Second-order bounds on the dipole moment μ_y of hydantoin

Hydantoin, C₃H₄N₂O₂, has the SMILES O=C1CNC(=O)N1, whose order numbers its heavy atoms. Its heavy atoms are held planar, with these (x, y, z) in Å and their images under x → −x: O1 (0, 0.94, 2.23), C2 (0, 0.52, 1.10), C3 (0, −0.95, 0.65), N4 (0, −0.84, −0.80), C5 (0, 0.46, −1.24), O6 (0, 0.87, −2.38), N7 (0, 1.25, −0.07), H on C3 (−0.89, −1.46, 1.04). The other hydrogens lie on the outer bisectors, with N–H = 1.01 Å. π means odd in x. Ĥ is the Coulomb Hamiltonian of 10 π electrons (42 more are frozen) in 8 orbitals: π₁² π₂² π₃² π₄² π₅² of Hartree–Fock (RHF) in cc-pVDZ, and the 3 virtual π combinations closest to the STO-3G space. Its rounded integrals define a finite-basis problem, not the continuum one. Energies are in Eh, with totals counted from E(RHF) = −374.636 Eh. The Fock levels are π₁ −0.692 (27% on C3), π₂ −0.589, π₃ −0.562 (37% on O1), π₄ −0.436 (45% on N7), π₅ −0.416 (60% on N4), π₆ 0.222 (42% on C2), π₇ 0.316 (42% on C5) and π₈ 0.618 (47% each on C3 and H). Percentages are uncertified weights of orbitals on atoms (all H together) and, below, of vectors in excitations i → a of the RHF determinant (only the largest are listed).

ψ is the lowest of 1176 ¹A′ states (in Cs), and A is the dipole moment μ_y, Σqy over all charges q, about the centre of nuclear charge (in D). Operators are projected on these states. Enclose ⟨A⟩ in ψ with a width quadratic in the error of the trial states φ: configuration interaction truncated by excitation rank. A sharp floor under the second level may be used. Bounds are rounded outwards. Widths are taken from the printed bounds; other table entries, intermediate steps and diagnostics use unrounded values.

As exceptions, shares of the width and ratios quoted in the text come from the printed numbers. The bound s on the sine of φ's angle to ψ is rounded up.

The one-electron matrix of A has the rounded eigenvalues −4.61, −3.07, −2.73, −1.14, −0.81, 5.44, 5.73, 8.67, and the frozen electrons add −8.67. Filling the unrounded ones from either end with 5 pairs gives A₋ = −33.5 ≤ A ≤ A₊ = 27.1. The second ¹A′ level (43% π₅ → π₆), rounded down, is β = 0.331. A verified Cholesky factorization of Ĥ − β plus a rank-one term proves that only ψ lies below it (this step needs the whole matrix, and is not timed below). Let E and a be the means in φ, r = (Ĥ − E)φ, σ = ‖r‖ and f = (A − a)φ. By Temple and Eckart, the sine of φ's angle to ψ is at most s = σ/√(σ² + (β − E)²).

For x ⊥ φ, subtracting [Ĥ, |x⟩⟨φ| − |φ⟩⟨x|] from A leaves ⟨A⟩ unchanged since ψ is an eigenstate (the hypervirial theorem). In φ, the mean becomes a′ = a − 2⟨r, x⟩ and the spread ρ = ‖f − Kx‖, where K is Ĥ − E projected off φ. Splitting ψ along and across φ then puts ⟨A⟩ between a′ ∓ 2sρ + s²(A∓ − a′ ∓ 2σ‖x‖), and solving Kx ≈ f removes the term linear in s.

CISDTQ has E = −0.0497 and σ = 0.005830, so s = 0.005830/√(0.005830² + 0.3807²) ≈ 0.0154. It has a = −2.5530, ‖f‖ = 4.155 and ⟨r, f⟩ = −8.54×10⁻⁵. On f, K has mean 0.54865 and root mean square 0.57778, so the best multiple is x = (0.54865/0.57778²) f = 1.64 f, with ρ = 4.155×√(1 − (0.54865/0.57778)²) ≈ 1.30. With x minimizing ρ among m vectors f, Kf, …:
m | ms | ρ | ‖x‖ | a′ | 2sρ | lower | upper
0 | – | 4.16 | 0 | −2.5530 | 0.127 | −2.69 | −2.41
1 | 7 | 1.30 | 6.83 | −2.5527 | 0.0399 | −2.600 | −2.505
2 | 18 | 0.465 | 8.15 | −2.5525 | 0.0142 | −2.575 | −2.531
4 | 31 | 0.164 | 8.43 | −2.5527 | 0.00503 | −2.565 | −2.540
8 | 43 | 0.0145 | 8.50 | −2.5527 | 0.000443 | −2.561 | −2.545
16 | 63 | 0.000193 | 8.50 | −2.5527 | 5.90×10⁻⁶ | −2.560 | −2.545

At m = 8 the bounds are −2.5527 − 0.000443 − 0.000234×(30.95 + 0.099) and −2.5527 + 0.000443 + 0.000234×(29.65 + 0.099). The two terms in ρ are then 5.5% of the width, against 91% at m = 0. The last x is 42% π₅ → π₆, 24% π₅ → π₇ and 7.5% π₃ → π₇, and its largest contributions to a′ − a are 2.9×10⁻⁵ (π₂ π₃² π₄² → π₆² π₇² π₈), 2.2×10⁻⁵ (π₂ π₃ π₄² π₅ → π₆² π₇² π₈) and 1.6×10⁻⁵ (π₃² π₄² π₅ → π₆² π₇² π₈).

Diagonalization gives −2.5527, from which these errors are counted. Each row uses the first m within 15% of its best width, and the last column divides its width by 0.255, the distance from RHF's −2.808 to the uncertified true −2.553 (A₋ or A₊ marks a bound no better than that):
φ | dimension | σ | s | error of a | of the last a′ | width at m = 0 | m used | lower | upper | relative width
RHF | 1 | 0.240 | 0.588 | −0.26 | −0.016 | 32 | 1 | −17 | 11 | 110
CISD | 136 | 0.0560 | 0.146 | −0.030 | −0.0012 | 3.8 | 4 | −3.3 | −1.8 | 5.9
CISDT | 466 | 0.0531 | 0.139 | −0.012 | −0.0013 | 3.6 | 4 | −3.3 | −1.9 | 5.5
CISDTQ | 901 | 0.00583 | 0.0154 | −0.00033 | −4.5×10⁻⁶ | 0.28 | 8 | −2.561 | −2.545 | 0.063
CISDTQ5 | 1126 | 0.00468 | 0.0123 | −5.9×10⁻⁵ | −4.7×10⁻⁶ | 0.22 | 8 | −2.5578 | −2.5478 | 0.039

From CISD to CISDTQ5, s falls 12-fold, the plain width 17-fold and the corrected one 150-fold. The RHF value, −2.80796, is first excluded by CISDTQ, and CISDTQ5 proves that correlation in this space raises ⟨A⟩ by 0.2501 to 0.2602 D. ⟨A⟩ is negative, as CISD is the first to prove. Of the uncertified shift, 0.255, changes of occupation (chiefly π₂ −0.016, π₃ −0.029, π₄ −0.024, π₆ +0.047 and π₇ +0.034) supply 0.008. The other 0.247 is off-diagonal, A_pq times the density matrix, with its largest terms from π₅–π₆ (2×1.65×0.0224 ≈ 0.074), π₃–π₆ (2×0.629×0.0485 ≈ 0.061) and π₂–π₇ (2×0.998×0.0268 ≈ 0.053).

Changing C5–O6 from 1.21 Å (moving its two sides rigidly), with new orbitals, CISDTQ5 gives:
C5–O6 | RHF | range | s | m | ρ | a′ | lower | upper
1.10 Å | −2.45 | [−33.3, 27] | 0.012 | 8 | 0.014 | −2.2266 | −2.2310 | −2.2224
1.30 Å | −3.07 | [−33.6, 27.3] | 0.013 | 8 | 0.016 | −2.803 | −2.809 | −2.797
1.50 Å | −3.56 | [−33.6, 27.9] | 0.014 | 8 | 0.028 | −3.371 | −3.378 | −3.364

So ⟨A⟩ falls at each step from 1.10 Å to 1.50 Å.